How small can Ra²⁺ be?

The radium ion Ra²⁺ has 86 electrons and a fixed nucleus, with H = Σᵢ(−½∇ᵢ² − 88/rᵢ) + W (continuum, nonrelativistic, atomic units), where W sums 1/rᵢⱼ over 3655 pairs. What do bounds on energies prove about ⟨Σrᵢ⟩, ⟨Σrᵢ²⟩ and ⟨Σ1/rᵢ²⟩ in an exact ground state, of energy E?

Bounds are rounded outwards (lower ones down, upper ones up), as are the two percentages that pin ⟨Σ1/rᵢ²⟩. The gap and percentages come from the printed numbers.

The Hartree–Fock determinant [Xe] 4f¹⁴ 5d¹⁰ 6s² 6p⁶ ¹S gives E ≤ −23093. So for an observable A and any number t, a lower bound L on H + tA gives, in the ground state, t⟨A⟩ ≥ L − E ≥ L + 23093. Smearing the 86 electrons to Gaussians of width s lowers their repulsion, and their difference from a screening charge (charges q shaped like exp(−r²/a²)) has a positive Coulomb energy. Dropping that square gives Onsager's inequality W ≥ Σᵢu(rᵢ) − D, with u(r) = maxₛ[Σq erf(r/√(a² + s²))/r − 1/(√(2π)s)] and D = ΣΣqq′/√(π(a² + a′²)). That leaves independent electrons, whose lowest levels we add up. At t = 0, (q, a) = (4, 0.025), (15.7, 0.092), (37.7, 0.29), (27.1, 0.93) gives D ≤ 8946.12 (the unrounded sum of self-energies near 255, 1069, 1955, 315 and cross terms near 743, 585, 131, 2195, 514, 1183). At a few radii, with one term for each Gaussian and the smeared electron's self-energy last, adding the terms as rounded:

r | best s | u(r) | screened charge 88 − ru
0.01 | 0.012 | 156 + 190 + 147 + 33 − 33 = 493 | 83.1
0.03 | 0.017 | 112 + 183 + 146 + 33 − 23 = 451 | 74.5
0.1 | 0.036 | 39.9 + 133.1 + 140.1 + 32.7 − 11.1 = 334.7 | 54.5
0.3 | 0.085 | 13.3 + 52.3 + 105.5 + 31.7 − 4.7 = 198.1 | 28.6
1 | 0.31 | 4.00 + 15.70 + 37.67 + 23.06 − 1.29 = 79.14 | 8.9
3 | 1.2 | 1.33 + 5.23 + 12.56 + 8.99 − 0.33 = 27.78 | 4.7

Lower bounds on the filled levels of −½∇² − 88/r + u are 1s² −3394.46, 2s² −587.76, 2p⁶ −569.35, 3s² −147.62, 3p⁶ −138.33, 3d¹⁰ −120.57, 4s² −37.18, 4p⁶ −32.89, 4d¹⁰ −24.82, 4f¹⁴ −13.68, 5s² −8.68, 5p⁶ −7.04, 5d¹⁰ −4.17, 6s² −2.11, 6p⁶ −1.68, so E ≥ −14538.48 − 8946.12 ≥ −23485. That gap, 392 or 1.7% of the upper bound's size, gets divided by t, so t can't be small, while a large t distorts the atom.

The virial theorem puts the kinetic energy at T ≤ 23485. Hardy's inequality gives ⟨Σ1/rᵢ²⟩ ≤ 8T ≤ 187880. Filling oscillator shells, 2 × 1.5 + 6 × 2.5 + 12 × 3.5 + 20 × 4.5 + 30 × 5.5 + 16 × 6.5 = 419, gives ⟨Σrᵢ²⟩ ≥ 419²/2T ≥ 3.7. Filling hydrogenic ones gives ⟨Σ1/rᵢ⟩ ≤ 2√((2/2 + 8/8 + 18/18 + 32/32 + 26/50)T) ≤ 652, so ⟨Σrᵢ⟩ ≥ 86²/652 ≥ 11.3. Adding tA to the one-electron potential, and refitting the screening, gives, around the best t:

A | t | L | ⟨A⟩
Σ1/rᵢ² | −0.02 | −24387 | ≤ 64700
Σ1/rᵢ² | −0.05 | −26147 | ≤ 61080
Σ1/rᵢ² | −0.1 | −31914 | ≤ 88210
Σ1/rᵢ² | 0.03 | −22384 | ≥ 23633
Σ1/rᵢ² | 0.07 | −21223 | ≥ 26714
Σ1/rᵢ² | 0.15 | −19512 | ≥ 23873
Σrᵢ | 50 | −21750 | ≥ 26.8
Σrᵢ | 100 | −20275 | ≥ 28.1
Σrᵢ | 200 | −17632 | ≥ 27.3
Σrᵢ² | 50 | −22474 | ≥ 12.3
Σrᵢ² | 100 | −21768 | ≥ 13.2
Σrᵢ² | 200 | −20633 | ≥ 12.3

With the term 100r², (q, a) = (2.4, 0.019), (9.3, 0.062), (24.4, 0.17), (50, 0.42) gives D ≤ 11235.14 and, per electron, the lower bounds 1s² −3348.07, 2s² −544.46, 2p⁶ −525.72, 3s² −107.57, 3p⁶ −98.13, 3d¹⁰ −79.88, 4s² 3.48, 4p⁶ 7.79, 4d¹⁰ 15.86, 4f¹⁴ 26.57, 5s² 48.91, 5p⁶ 51.10, 5d¹⁰ 54.92, 5f⁸ 58.98, so H + tA ≥ −10532.36 − 11235.14 ≥ −21768. Hence ⟨Σrᵢ²⟩ ≥ (−21768 + 23093)/100 ≥ 13.2. Compared with t = 0, this filling has 8 more in 5f, with 2 fewer in 6s and 6 fewer in 6p.

With the term 100r, (q, a) = (2.6, 0.02), (10, 0.065), (26.3, 0.18), (46.8, 0.43) gives D ≤ 11234.43 and, per electron, the lower bounds 1s² −3344.61, 2s² −536.43, 2p⁶ −518.47, 3s² −92.98, 3p⁶ −84.06, 3d¹⁰ −67.06, 4s² 24.46, 4p⁶ 28.64, 4d¹⁰ 36.40, 4f¹⁴ 46.63, 5s² 69.46, 5p⁶ 71.54, 5d¹⁰ 75.23, 5f⁸ 79.45, so H + tA ≥ −9040.18 − 11234.43 ≥ −20275. Hence ⟨Σrᵢ⟩ ≥ (−20275 + 23093)/100 ≥ 28.1.

The term −0.05/r² lowers the effective l of s states to √(¼ − 0.1) − ½ = −0.11. Then (q, a) = (3.6, 0.021), (15.3, 0.085), (37.7, 0.28), (27.8, 0.9) gives D ≤ 9103.09 and, per electron, the lower bounds 1s² −4416.84, 2s² −689.77, 2p⁶ −593.23, 3s² −170.04, 3p⁶ −143.14, 3d¹⁰ −122.24, 4s² −42.89, 4p⁶ −33.92, 4d¹⁰ −25.02, 4f¹⁴ −13.57, 5s² −10.07, 5p⁶ −7.22, 5d¹⁰ −4.16, 6s² −2.37, 6p⁶ −1.74, so H + tA ≥ −17043.64 − 9103.09 ≥ −26147. Hence ⟨Σ1/rᵢ²⟩ ≤ (−26147 + 23093)/(−0.05) ≤ 61080.

For comparison, per electron in the determinant's (not canonical) orbitals:

subshell | ⟨1/r²⟩ | ⟨r⟩ | ⟨r²⟩
1s | 15326 | 0.0172 | 0.000395
2s | 1732 | 0.0720 | 0.00608
2p | 579 | 0.0608 | 0.00447
3s | 403 | 0.180 | 0.0368
3p | 135 | 0.171 | 0.0337
3d | 78.9 | 0.148 | 0.0256
4s | 107 | 0.387 | 0.169
4p | 35.6 | 0.388 | 0.170
4d | 19.8 | 0.387 | 0.171
4f | 11.9 | 0.380 | 0.169
5s | 25.7 | 0.820 | 0.749
5p | 8.26 | 0.862 | 0.831
5d | 3.92 | 0.984 | 1.10
6s | 4.39 | 1.90 | 4.02
6p | 1.31 | 2.13 | 5.09
sum over all 86 | 40944 | 48.9 | 62.1

So ⟨Σ1/rᵢ²⟩, of which 1s supplies 75%, is pinned between 65% and 150% of the determinant's value. The bound on ⟨Σrᵢ⟩ reaches 57% (from T alone, 23%), and that on ⟨Σrᵢ²⟩, of which 6p supplies 49%, reaches 21% (from T alone, 6.0%). Neither gets an upper bound, since for t < 0 the energy is unbounded below.